Bottom of the lowest band, from local energies, in a tetragonal lattice with space group P4₃22

A particle in the infinite continuum has H = −∇² + V, where

V = −0.2 C₁ − 0.2 C₂
C₁ = cos x + cos y
C₂ = sin x sin z + sin y cos z

The coordinates are the phases bᵢ·r of the cell's reciprocal basis, so ∇² = ∂x² + ∂y² + 0.25∂z², with energies in units of ħ²b₁²/2m. Reciprocal vectors G = (h, j, l) have integer entries, and |G|² = h² + j² + 0.25l². Bound the least energy E₀, which is measured from V's mean.

Bounds are rounded outwards (lower ones down, upper ones up). Percentages come from the printed numbers.

Term by term V ≥ −(0.2×2 + 0.2×2) = −0.8, and subdividing the cell proves V ≥ v = −0.49. To improve on E₀ ≥ −0.49, write H = (∇ + ∇S)†·(∇ + ∇S) + ε, with S real and periodic. Here ε = V + ∇²S − |∇S|² is the local energy of exp(−S). The first term is nonnegative and annihilates exp(−S), so min ε ≤ E₀ ≤ max ε (Barta).

Build S from C₁ and C₂. Each symmetrized wave C below has −∇²C = tC, so its coefficient in ∇Cᵢ·∇Cⱼ is that in CᵢCⱼ times (tᵢ + tⱼ − t)/2.

wave | t | size at most
C₁ | 1 | 2
C₂ | 1.25 | 2
C₃ = cos x cos y | 2 | 1
C₄ = cos x sin y cos z + sin x cos y sin z | 2.25 | 2
C₅ = sin x sin y sin 2z | 3 | 1
C₆ = cos 2x + cos 2y | 4 | 2
C₇ = sin 2x sin z + sin 2y cos z | 4.25 | 2
C₈ = cos 2x cos 2z − cos 2y cos 2z | 5 | 2

C₁² = 1 + 2 C₃ + (1/2) C₆, so |∇C₁|² = 1 − (1/2) C₆
C₁C₂ = C₄ + (1/2) C₇, so ∇C₁·∇C₂ = −(1/2) C₇
C₂² = 1/2 + C₅ − (1/4) C₆ + (1/4) C₈, so |∇C₂|² = 5/8 − (1/4) C₅ + (3/16) C₆ − (5/16) C₈

For S = s₁C₁ + s₂C₂, ε has mean −s₁² − 0.625 s₂², and its terms include C₁ times −0.2 − s₁ and C₂ times −0.2 − 1.25 s₂.

The coefficients −0.2 and −0.16 would make ∇²S cancel V. Taking just that, S = −0.2 C₁ − 0.16 C₂ gives
ε = −0.056 + 0.0064 C₅ + 0.0152 C₆ + 0.032 C₇ + 0.008 C₈.
The waves add up to at most 0.11680 in size, so E₀ ≥ −0.1728.

Tuned for the true minimum, S = −0.17 C₁ − 0.14 C₂ gives
ε = −0.04115 − 0.03 C₁ − 0.025 C₂ + 0.0049 C₅ + 0.010775 C₆ + 0.0238 C₇ + 0.006125 C₈.
Subdivision proves −0.0993 ≤ ε ≤ 0.070 everywhere.

Since min ε is concave in S, it can be maximized numerically, and then proved by subdivision. The listed waves join S in order of their terms' sizes in the last ε above. The shortfall is measured from the upper end of −0.0547220 ≤ E₀ ≤ −0.0547219, which Ritz's method and a Schur complement give in 634 fully symmetric functions (the ground state is positive, so it has that symmetry).

waves in S | rounded coefficients of C₁, C₂ | E₀ ≥ | relative shortfall | time
C₁ and C₂ | −0.17, −0.14 | −0.0990 | 81% | 78 ms
+ C₆, C₇ | −0.19, −0.15 | −0.0708 | 29% | 0.1 s
+ C₃, C₄, C₅, C₈ | −0.19, −0.16 | −0.0603 | 10% | 0.3 s
+ 8 more from the previous row's ε | −0.20, −0.16 | −0.05558 | 1.6% | 1.9 s
+ 16 more from the previous row's ε | −0.20, −0.16 | −0.054810 | 0.16% | 1.3 s

Add one wave to C₁ and C₂ and optimize again. C₃ with a rounded coefficient of 0.0052 gives E₀ ≥ −0.0974 (removing 3.6% of the shortfall), C₄ with −0.0023 gives −0.0969 (4.7%), C₅ with 0.0015 gives −0.0968 (5.0%), C₆ with 0.0026 gives −0.0929 (14%) and C₇ with 0.0055 gives −0.0847 (32%). C₈ removes little or nothing.

Second-order perturbation theory gives −0.2²×1/1 − 0.2²×(1/2)/1.25 ≈ −0.05600, which is provably too low, by about 2.3% of |E₀|.